Order of two Bloch levels at Z in a tetragonal lattice with space group P4₂/ncm

A particle in the infinite continuum has H = −∇² + V, with

V = 1.5 C₁ + 0.5 C₂ + 0.5 C₃
C₁ = cos x cos y cos z
C₂ = cos 2x + cos 2y
C₃ = sin x sin 2z + sin y sin 2z

The coordinates are the phases bᵢ·r of the cell's reciprocal basis, so ∇² = ∂x² + ∂y² + 0.75∂z², with energies in units of ħ²b₁²/2m. Reciprocal vectors G = (h, j, l) have integer entries, and |G|² = h² + j² + 0.75l².

At Bloch vector k = (0, 0, 1/2), sector A is even under (x, y, z) → (x + π, −y, −z + π), and odd under (y, x, z). Sector B is even under (x + π, y + π, −z), and odd under (−y + π, −x + π, z) and (−x + π, −y + π, z). Bound their lowest levels, E_A and E_B, and Δ = E_B − E_A.

Bounds are rounded outwards (lower ones down, upper ones up), and each term in a sum's upper bound is rounded up. Percentages, and bounds on Δ for this V, come from the printed numbers.

Term by term V ≥ −(1.5×1 + 0.5×2 + 0.5×2) = −3.5, and subdividing the cell proves V ≥ v = −2.01.

Sector A has symmetrized waves of kinetic energy 1.1875, 2.6875, 4.1875, …, of which eight are needed.

function | kinetic energy t | mean square
f₁ = sin x cos(z/2) − sin x sin(z/2) − sin y cos(z/2) + sin y sin(z/2) | 1.1875 | 1
f₂ = sin(2x + y) sin(z/2) + sin(2x − y) cos(z/2) − sin(x + 2y) sin(z/2) + sin(x − 2y) cos(z/2) | 5.1875 | 1
f₃ = sin(2x + y) cos(z/2) + sin(2x − y) sin(z/2) − sin(x + 2y) cos(z/2) + sin(x − 2y) sin(z/2) | 5.1875 | 1
f₄ = cos 2x cos(3z/2) − cos 2x sin(3z/2) − cos 2y cos(3z/2) + cos 2y sin(3z/2) | 5.6875 | 1
f₅ = sin(2x + y) sin(3z/2) − sin(2x − y) cos(3z/2) − sin(x + 2y) sin(3z/2) − sin(x − 2y) cos(3z/2) | 6.6875 | 1
f₆ = sin(2x + y) cos(3z/2) − sin(2x − y) sin(3z/2) − sin(x + 2y) cos(3z/2) − sin(x − 2y) sin(3z/2) | 6.6875 | 1
f₇ = cos 2x cos(5z/2) + cos 2x sin(5z/2) − cos 2y cos(5z/2) − cos 2y sin(5z/2) | 8.6875 | 1
f₈ = sin 3x cos(z/2) − sin 3x sin(z/2) − sin 3y cos(z/2) + sin 3y sin(z/2) | 9.1875 | 1

C₁f₁ = (1/8) f₂ + (1/8) f₃ − (1/8) f₅ + (1/8) f₆
C₂f₁ = −(1/2) f₁ + (1/2) f₂ − (1/2) f₃ + (1/2) f₈
C₃f₁ = (1/4) f₄ − (1/4) f₇
Vf₁ = −0.25 f₁ + 0.4375 f₂ − 0.0625 f₃ + 0.125 f₄ − 0.1875 f₅ + 0.1875 f₆ − 0.125 f₇ + 0.25 f₈

So f₁ has energy θ = 1.1875 − 0.25 = 0.9375, and squared couplings (after normalization) w₂ = 0.4375² = 49/256, w₃ = 0.0625² = 1/256, w₄ = 0.125² = 0.015625, w₅ = 0.1875² = 9/256, w₆ = 0.1875² = 9/256, w₇ = 0.125² = 0.015625 and w₈ = 0.25² = 0.0625. W = V − v is nonnegative with mean 1.76 in f₁, so Cauchy–Schwarz gives W ≥ |Wf₁⟩⟨Wf₁|/⟨f₁, Wf₁⟩ (Aronszajn). This rank-one term lifts the lowest level of −∇² + v from −0.8225 to at least E, for any E between that and the next level, 0.6775, at which Σ w/(t + v − E) ≤ 1.76²/(E + 0.8225) − 1.76. At E = 0.67 the left side is 0.1953125/2.5075 + 0.015625/3.0075 + 0.0703125/4.0075 + 0.015625/6.0075 + 0.0625/6.5075 ≤ 0.078 + 0.006 + 0.018 + 0.003 + 0.010 = 0.115 and the right is at least 0.315, so E_A ≥ 0.67. V averages 0.1875 in f₂, so f₁ + u f₂ has energy (0.9375 + 0.875 u + 5.375 u²)/(1 + u²), and u = −0.098 gives E_A ≤ 0.90.

Sector B starts at t = 1.1875, 2.1875, 2.6875, …, of which eleven are needed.

function | t | mean square
g₁ = cos x sin(z/2) + cos y sin(z/2) | 1.1875 | 1/2
g₂ = cos x sin(3z/2) + cos y sin(3z/2) | 2.6875 | 1/2
g₃ = sin(x + y) cos(3z/2) | 3.6875 | 1/4
g₄ = cos(2x + y) sin(z/2) + cos(x + 2y) sin(z/2) | 5.1875 | 1/2
g₅ = cos(2x − y) sin(z/2) + cos(x − 2y) sin(z/2) | 5.1875 | 1/2
g₆ = sin 2x cos(3z/2) + sin 2y cos(3z/2) | 5.6875 | 1/2
g₇ = cos(2x + y) sin(3z/2) + cos(x + 2y) sin(3z/2) | 6.6875 | 1/2
g₈ = cos(2x − y) sin(3z/2) + cos(x − 2y) sin(3z/2) | 6.6875 | 1/2
g₉ = sin(x + y) cos(5z/2) | 6.6875 | 1/4
g₁₀ = sin 2x cos(5z/2) + sin 2y cos(5z/2) | 8.6875 | 1/2
g₁₁ = cos 3x sin(z/2) + cos 3y sin(z/2) | 9.1875 | 1/2

C₁g₁ = −(1/4) g₁ + (1/4) g₂ − (1/8) g₄ − (1/8) g₅ + (1/8) g₇ + (1/8) g₈
C₂g₁ = (1/2) g₁ + (1/2) g₄ + (1/2) g₅ + (1/2) g₁₁
C₃g₁ = (1/2) g₃ + (1/4) g₆ − (1/2) g₉ − (1/4) g₁₀
Vg₁ = −0.125 g₁ + 0.375 g₂ + 0.25 g₃ + 0.0625 g₄ + 0.0625 g₅ + 0.125 g₆ + 0.1875 g₇ + 0.1875 g₈ − 0.25 g₉ − 0.125 g₁₀ + 0.25 g₁₁

Here θ = 1.1875 − 0.125 = 1.0625, and w₂ = 0.375² = 0.140625, w₃ = 0.25²/2 = 0.03125, w₄ = 0.0625² = 1/256, w₅ = 0.0625² = 1/256, w₆ = 0.125² = 0.015625, w₇ = 0.1875² = 9/256, w₈ = 0.1875² = 9/256, w₉ = 0.25²/2 = 0.03125, w₁₀ = 0.125² = 0.015625 and w₁₁ = 0.25² = 0.0625. Now W has mean 1.885, and E = 0.17 lies between −0.8225 and 0.1775. The sum is 0.140625/0.5075 + 0.03125/1.5075 + 0.0078125/3.0075 + 0.015625/3.5075 + 0.1015625/4.5075 + 0.015625/6.5075 + 0.0625/7.0075 ≤ 0.278 + 0.021 + 0.003 + 0.005 + 0.023 + 0.003 + 0.009 = 0.342, against 1.885²/0.9925 − 1.885 ≥ 1.695, so E_B ≥ 0.17. V averages 0.25 in g₂, so g₁ + u g₂ has energy (1.0625 + 0.75 u + 2.9375 u²)/(1 + u²), and u = −0.19 gives E_B ≤ 1.00.

So far −0.73 ≤ Δ ≤ 0.33, which leaves the order open. Now let P project on a sector's n functions of least kinetic energy, listed above or not. Ritz's upper bound ignores the rest. Schur's lower bound keeps the couplings to them, but lowers V to −2.01 among them. Aronszajn's lowers W = V + 2.01 ≥ 0 to WP(PWP)⁻¹PW, and also bounds the second level, which Temple's inequality needs.

sector | n | Ritz (upper) | Schur | Aronszajn | Temple | (upper − best lower)/splitting | time
A | 1 | 0.94 | 0.67 | 0.67 | no bound | 345% | 3 ms
A | 3 | 0.94 | 0.81 | 0.82 | 0.67 | 153% | 3 ms
A | 7 | 0.891 | 0.862 | 0.863 | 0.798 | 36% | 4 ms
A | 16 | 0.87228 | 0.87175 | 0.87176 | 0.86837 | 0.66% | 4 ms
A | 36 | 0.871874 | 0.871845 | 0.871845 | 0.871558 | 0.037% | 6 ms
A | 81 | 0.87184905 | 0.87184898 | 0.87184898 | 0.87184781 | 8.9×10⁻⁵% | 20 ms
B | 1 | 1.07 | 0.17 | 0.17 | no bound | 1149% | 5 ms
B | 3 | 0.990 | 0.910 | 0.913 | 0.717 | 98% | 4 ms
B | 7 | 0.978 | 0.937 | 0.938 | 0.810 | 51% | 4 ms
B | 18 | 0.95082 | 0.95002 | 0.95003 | 0.94438 | 1.0% | 6 ms
B | 42 | 0.950204 | 0.950158 | 0.950159 | 0.949552 | 0.057% | 12 ms
B | 96 | 0.95016371 | 0.95016366 | 0.95016366 | 0.95016248 | 6.4×10⁻⁵% | 26 ms

Hence 0.07831461 ≤ Δ ≤ 0.07831473, and A is lower. Among all the levels at this k (uncertified), E_A is shared by bands 5 and 6 and E_B is shared by bands 7 and 8.

First-order perturbation theory gives Δ = 0.125. Second order gives 0.9375 − 0.1953125/4 − 0.015625/4.5 − 0.0703125/5.5 − 0.015625/7.5 − 0.0625/8 ≈ 0.8625 for A, which is provably too low, by about 12% of |Δ|. For B it gives 1.0625 − 0.140625/1.5 − 0.03125/2.5 − 0.0078125/4 − 0.015625/4.5 − 0.1015625/5.5 − 0.015625/7.5 − 0.0625/8 ≈ 0.9225, which is provably too low, by about 35% of |Δ|.

With λV in place of V, the two unrounded second-order sums predict Δ ≈ 0.125 λ − 0.06506 λ².

λ | predicted | certified Δ
−1 | −0.190 | [−0.224, −0.223]
0.25 | 0.0272 | [0.0275, 0.0276]
0.5 | 0.0462 | [0.0489, 0.0490]
1 | 0.0599 | [0.0783, 0.0784]
2 | −0.0102 | [0.102, 0.103]
4 | −0.541 | [0.0441, 0.0442]